A massless particle in a harmonic trap with a Gaussian dimple in one dimension: local-energy bounds for a nonlocal operator

In the continuum in one dimension (ħ = c = 1), H = |p| + V(r), where |p| = √(−∇²), r = |x| and V = r²/2 − e^(−2r²). Bound the lowest level E for even parity and odd parity. Gaps are relative to the kinetic energy.

Bounds are rounded outwards (lower ones down, upper ones up). Gaps come from the printed numbers.

Dividing out x turns the odd sector into the radial problem in D = 3 dimensions, and the even one has D = 1. The kernel of |p| is negative off the diagonal, so Barta's inequality survives: E ≥ inf L, with L = V + (|p|ψ)/ψ, for any positive ψ. Take ψ = z^h Q(z), with z = a²/(a² + r²), h = (D + 1)/2 and a polynomial Q. Since z^h is the Poisson kernel, |p| acts on it by a derivative in a, and further derivatives give |p|z^(h+j) = z^h Tⱼ(z)/a, with T₀ = 2hz − 1 and Tⱼ₊₁ = Tⱼ + [Tⱼ/2 − (1 − z)(hTⱼ + zTⱼ′)]/(h + j). For each number of terms, a is chosen anew and linear programs choose Q, which is rounded to integers, and interval arithmetic proves each infimum. The tables show L at a few radii, the Ritz upper bound from the same functions, and the gap between the two bounds.

For even parity, D = 1, and the recursion starts with T₀ = −1 + 2z, T₁ = −1/2 − 2z + 4z², T₂ = −3/8 − 3z/4 − 3z² + 6z³ and T₃ = −5/16 − z/2 − z² − 4z³ + 8z⁴.
- a = 0.8 and Q = 1 give L = V + (−5 + 10z)/4 ≥ 0.03, tightest at r ≈ 0.70. This ψ has ⟨|p|⟩ = 5/8 and ⟨V⟩ ≈ −0.34168.
- a = 1.2 and Q = 6 + 19z give L = V + (−155 − 260z + 760z²)/(12Q) ≥ 0.149, tightest at r ≈ 0 and 1.1.
- a = 1.2 and Q = 1 + 68z − 49z² + 22z³ give L = V + (−470 − 2165z + 7940z² − 7640z³ + 3520z⁴)/(24Q) ≥ 0.167, tightest at r ≈ 0.35 and 1.3.
- a = 1.5 and Q = 3 + 57z + 2217z² − 3876z³ + 3005z⁴ − 721z⁵ give L ≥ 0.1774, tightest at r ≈ 0 and 0.60.
- With three terms the search removed under 15% of the error, so no bound is listed.
terms | L(0.08) | L(0.2) | L(0.4) | L(0.8) | L(2) | lower | upper | gap | lower bound's time
1 | 0.241 | 0.200 | 0.104 | 0.042 | 1.094 | 0.03 | 0.2834 | 37% | 6 ms
2 | 0.151 | 0.157 | 0.171 | 0.169 | 0.711 | 0.149 | 0.1837 | 5.1% | 0.2 s
4 | 0.175 | 0.171 | 0.168 | 0.186 | 0.406 | 0.167 | 0.1793 | 1.8% | 0.2 s
6 | 0.1777 | 0.1782 | 0.1782 | 0.1789 | 0.2024 | 0.1774 | 0.17882 | 0.21% | 0.4 s
With up to eight terms Ritz reaches 0.17881, which leaves a gap of 0.21% of the kinetic energy, itself about 0.686.

For odd parity, D = 3, and the recursion starts with T₀ = −1 + 4z, T₁ = −1/4 − 2z + 6z², T₂ = −1/8 − z/2 − 3z² + 8z³ and T₃ = −5/64 − z/4 − 3z²/4 − 4z³ + 10z⁴.
- a = 1.2 and Q = 1 give L = V + (−5 + 20z)/6 ≥ 1.493, tightest at r ≈ 0 and 1.1. This ψ has ⟨|p|⟩ = 5/4 and ⟨V⟩ ≈ 0.43116.
- a = 1.2 and Q = 1 + 19z − 26z² + 12z³ give L = V + (−275 − 1920z + 14640z² − 20480z³ + 9600z⁴)/(96Q) ≥ 1.527, tightest at r ≈ 0.57.
- a = 2 and Q = 1 + 2013z − 15542z² + 54838z³ − 65937z⁴ + 28814z⁵ give L ≥ 1.5644, tightest at r ≈ 0 and 0.95.
- With two or three terms the search removed under 15% of the error, so no bound is listed.
terms | L(0.15) | L(0.5) | L(1) | L(2) | L(5) | lower | upper | gap | lower bound's time
1 | 1.504 | 1.525 | 1.499 | 2.049 | 11.85 | 1.493 | 1.6812 | 13% | 8 ms
4 | 1.680 | 1.532 | 1.561 | 1.788 | 10.696 | 1.527 | 1.5729 | 3.2% | 0.3 s
6 | 1.5675 | 1.5765 | 1.5648 | 1.5653 | 9.436 | 1.5644 | 1.57162 | 0.50% | 0.4 s
With up to eight terms Ritz reaches 1.57161, which leaves a gap of 0.50% of the kinetic energy, itself about 1.43.

The step from even parity to odd parity is between 1.3855 and 1.3943.